The lowest energy per electron in the attractive Hubbard model on a chain with triangles, hexagons and four sites per cell

Spin-½ electrons move on an infinite one-dimensional lattice with sites A, B, C and D in each cell. Each cell's bonds, with the far end's cell offset in brackets, are of five types:
  α: A–D, A–D(1)
  β: B–C
  γ: B–D
  δ: C–C(1)
  ζ: D–D(1)
Coordination numbers are 2 for A and B, 3 for C, and 5 for D.

  H = −Σ_bonds t T_ij + Σ_sites U d_i,

with T_ij = Σ_σ (c†_iσ c_jσ + h.c.), n_i = n_i↑ + n_i↓ and d_i = n_i↑ n_i↓. Here t = 1 and U = −2. What is the least x = x_c for which H + xN ≥ 0 at every electron number N? Then −x_c is the infimum of the energy per electron.

Bounds are rounded outwards (lower ones down, upper ones up), and Lanczos's values of Δ up. Percentages come from the printed bounds.

A lower bound on x_c. A pair of energy Δ shows that x_c ≥ −Δ/2. At wave number k the one-electron levels solve ε⁴ + (4 cos k)ε³ − (2 + 2 cos k − 2 cos 2k)ε² − (2 + 8 cos k + 2 cos 2k)ε + 2 + 2 cos k = 0. Apply c†_A↑ c†_A↓ + 3 c†_D↑ c†_D↓, summed over the cells R with phase exp(ikR) at k = 0, to the empty lattice. Lanczos's recursion from this state has the diagonal elements −2, −128/77, ≈−1.0379, ≈−0.47056, ≈−0.82608 and squared couplings 15.4, ≈9.6938, ≈8.6619, ≈11.408. Numbers marked ≈ are rounded from exact fractions, which the later steps use. Two vectors give Δ = −141/77 − √(169/5929 + 15.4) ≤ −5.7590, and further ones −6.6755, −6.9236 and −7.0405.
A larger basis has every configuration, up to translation, that H reaches in a few steps from a pair within one site. With 136 of them, the lowest Δ is about −7.121 at k = 0, −7.006 at π/6, −6.673 at π/3, −6.157 at π/2, −5.520 at 2π/3, −4.885 at 5π/6 and −4.565 at π. At k = 0 the proved bounds are:
steps | configurations | x_c is at least
1 | 16 | 2.9191
2 | 40 | 3.3638
3 | 72 | 3.4919
4 | 104 | 3.5400
6 | 168 | 3.5698
9 | 264 | 3.5779
12 | 360 | 3.5791
One electron at k = 0 has energy at most −3.4972, so x_c ≥ 3.4972, which is no better.

An upper bound. Spread the terms of one cell of H + xN over equivalent places in a cluster operator h, or in several (I, II, …). The whole is then a positive sum of symmetric copies of these, so if the empty state is lowest in each, it is an exact ground state. The table has the least x for which this was proved, with each type of term's total shared equally and with the shares optimized. In equal sharing, each of several clusters counts once for every symmetric copy that it has per cell. Sites are named by position, so B1 is site B of cell 1.
row | sites | bonds | equal weights | optimized | excess over 3.5791 | seconds
(a) | A0 D0 D1; B0 C0 D0; B0 C0 C1 | 2α 1ζ; 1β 1γ; 1β 1δ | 4.775 | 3.869 | 8.1% | 0.2
(b) | A0 B0 D0 D1; B0 C0 D0 C1 | 2α 1γ 1ζ; 1β 1γ 1δ | 4.893 | 3.853 | 7.7% | 0.1
(c) | A0 B0 D0 D1; C0 B1 C1 C2 | 2α 1γ 1ζ; 1β 2δ | 4.098 | 3.853 | 7.7% | 0.2
(d) | A0 B0 C0 D0 D1; A0 B0 C0 D0 C1 | 2α 1β 1γ 1ζ; 1α 1β 1γ 1δ | 4.782 | 3.849 | 7.5% | 0.4
(e) | A0 B0 C0 D0 D1; C0 B1 C1 D1 C2 | 2α 1β 1γ 1ζ; 1β 1γ 2δ | 4.370 | 3.849 | 7.5% | 0.3
(f) | A0 B0 C0 D0 C1 D1 | 2α 1β 1γ 1δ 1ζ | 3.874 | 3.847 | 7.5% | 0.2
(g) | A0 B0 C0 D0 B1 C1 D1 | 2α 2β 2γ 1δ 1ζ | 3.836 | 3.836 | 7.2% | 0.5
(h) | A0 C0 D0 B1 C1 D1 C2 | 2α 1β 1γ 2δ 1ζ | 3.898 | 3.844 | 7.4% | 0.8

Row (a), with sites numbered from 1 as listed, has bonds α 12 13, ζ 23 in I, β 12, γ 13 in II and β 12, δ 23 in III. At x = 3.87, take
  h on I = −2(T_12 + T_13)/2 − T_23 − 2 d_1 − 2.028(d_2 + d_3)/2 + 3.87 n_1 + 3.57(n_2 + n_3)/2.
  h on II = −0.894 T_12 − T_13 − 2.04 d_1 − 1.735 d_2 + 0.028 d_3 + 3.814 n_1 + 1.664 n_2 + 0.3 n_3.
  h on III = −0.106 T_12 − T_23 + 0.04 d_1 − 0.199 d_2 − 0.066 d_3 + 0.056 n_1 + 1.202 n_2 + 1.004 n_3.
With 1, 2, … electrons the lowest levels are all positive: about 0.23, 0.001, 2.37, 4.20, 8.27, 10.85 on I; 0.00003, 0.0002, 1.10, 1.31, 5.27, 7.81 on II; 0.001, 0.002, 0.14, 0.28, 2.32, 4.30 on III. So x_c ≤ 3.87. The table's 3.869 has a separate certificate, not shown, with less rounded coefficients.

Result: 3.5791 ≤ x_c ≤ 3.836. So no larger complex can lie more than 0.2569 per electron below the best of the trial states. The upper bound comes from row (g), by a separate certificate that is not shown.